Exactly solvable pieces for the SU(4) Heisenberg model on the checkerboard lattice, J = (1, 1)

SU(4) spins, each with four colours, sit on the infinite checkerboard lattice (a square lattice with both diagonals in every other square). Its 2D cell has two sites (A1, A2), and A2(1,0) is A2 shifted by (1,0) cells. Each cell's six bonds form two symmetry classes:
class 1, J₁ = 1: A1–A2, A1–A2(1,0), A1–A2(0,1), A1–A2(1,1) (making a connected net)
class 2, J₂ = 1: A1–A1(0,1), A2–A2(1,0) (making chains)
H = Σ J Pᵢⱼ counts each bond once, and Pᵢⱼ swaps two sites' colours. Bound the ground-state energy per site, e.

Decimal bounds are rounded outwards (lower ones down, upper ones up). Gaps and percentages come from the printed numbers.

Let pₖ be the mean of ⟨P⟩ over class k. The classes have 2 and 1 bonds per site, so e = 2p₁ + p₂. An operator inequality on a small piece, averaged over its symmetry copies, constrains p₁ and p₂ in any state. Minimizing e under such constraints gives a lower bound. A piece's sites are numbered as listed. The sum C of all swaps within a set equals Σ (column − row) over the boxes of its Young diagram, which has at most four rows, and subsets' diagrams combine by the Littlewood–Richardson rule. Diagrams are given by row lengths, in the order of the C terms.

Single bonds allow −1 ≤ p₁, p₂ ≤ 1, so e ≥ −3, with the optimum p = (−1, −1).

Stars.
(a) On the six-arm star {A1, A2, A1(0,1), A1(0,−1), A2(1,0), A2(0,1), A2(1,1)}, P₁₂+P₁₃+P₁₄+P₁₅+P₁₆+P₁₇ = C(1…7) − C(2…7) has minimum −3, at [2³,1] [2³] (C = −6, −3), [3,2,1,1] [3,2,1] (C = −3, 0) and [4,1³] [4,1,1] (C = 0, 3), and next −2. Its bonds 1–2, 1–5, 1–6, 1–7 (class 1) and 1–3, 1–4 (class 2) give 4p₁ + 2p₂ ≥ −3, which the last optimum's −6 violates.
By (a), e = (1/2)(4p₁ + 2p₂) ≥ −3/2, now at p = (−3/4, 0).

Simplices gain nothing, as p = (−3/4, 0) still satisfies the one inequality kept for these pieces: 2p₁ + p₂ ≥ −3, from equal weights on the triangle {A1, A2, A1(0,−1)}.

Complete multipartite pieces gain nothing, as p = (−3/4, 0) still satisfies both inequalities kept for these pieces: 2p₁ + 2p₂ ≥ −4, from equal weights on the square {A1, A2, A1(0,−1), A2(1,0)} (opposite corners first); and 4p₁ ≥ −4, from equal weights on the square {A1, A1(1,0), A2(1,0), A2(1,1)} (opposite corners first).

Pieces with weighted inner bonds gain nothing, as p = (−3/4, 0) still satisfies all 31 inequalities kept for these pieces, which aren't listed here.

Trial states give upper bounds.
A group of n sites, antisymmetrized in n colours, has P = −1 inside. Between groups of n and m sites with s colours in common, ⟨P⟩ = s/(nm).
Colour {A1, A1(0,−1), A2(1,0)} with 1,2,3, {A2, A1(−1,0), A1(−1,−1)} with 2,3,4, {A1(0,1), A2(0,2), A2(1,2)} with 1,3,4 and {A2(0,1), A1(−1,1), A2(−1,1)} with 1,2,4, and repeat by (2,0) and (0,3). Then p₁ = (8 × (−1) + 16 × 2/9)/24 = −5/27 and p₂ = (4 × (−1) + 6 × 2/9 + 2 × 1/3)/12 = −1/6, so e ≤ −29/54 < −0.5370.
Colour {A1, A2, A1(0,−1), A2(1,0)} with 1,2,3,4, and repeat by (1,1) and (1,−1). Then p₁ = (4 × (−1) + 4 × 1/4)/8 = −3/8 and p₂ = (2 × (−1) + 2 × 1/4)/4 = −3/8, so e ≤ −9/8 = −1.125.
Random colours have e = 3/4, and the second state gains 15/8 on that.

Each row keeps the pieces above it, except in the last column. Gaps run from the exact fractions above to the −9/8 of the second state, relative to that gain.
pieces added | inequalities kept for these pieces (the strongest for each left side) | e ≥ | gap | e ≥ from these and single bonds
single bonds | 4 | −3.0000 | 100% | −3.0000
stars | 6 | −1.5000 | 20% | −1.5000
simplices | 1 | −1.5000 | 20% | −3.0000
complete multipartite pieces | 2 | −1.5000 | 20% | −3.0000
pieces with weighted inner bonds | 31 | −1.5000 | 20% | −3.0000
Of the inequalities kept in all rows together, 36 aren't printed above, as no bound in the table needs them.

So −1.5000 ≤ e ≤ −1.1250. With e ≤ −9/8, single bonds and the lettered inequalities force p₁ ≤ −0.062; p₂ ≤ 0.875. Separable pairs have p₁ ≥ 0, so there are entangled bonds in class 1.

With unweighted pieces alone, the bound depends on the number of colours as follows:
colours | inequalities that decide | e ≥
2 | 2p₁ + p₂ ≥ 0 (triangle) | 0
3 | 4p₁ + 2p₂ ≥ −2 (six-arm star) | −1
4 | 4p₁ + 2p₂ ≥ −3 (six-arm star) | −3/2
5 | 4p₁ + 2p₂ ≥ −4 (six-arm star) | −2
6 | 4p₁ + 2p₂ ≥ −5 (six-arm star) | −5/2
8 | p₁ ≥ −1 (bond); p₂ ≥ −1 (bond) | −3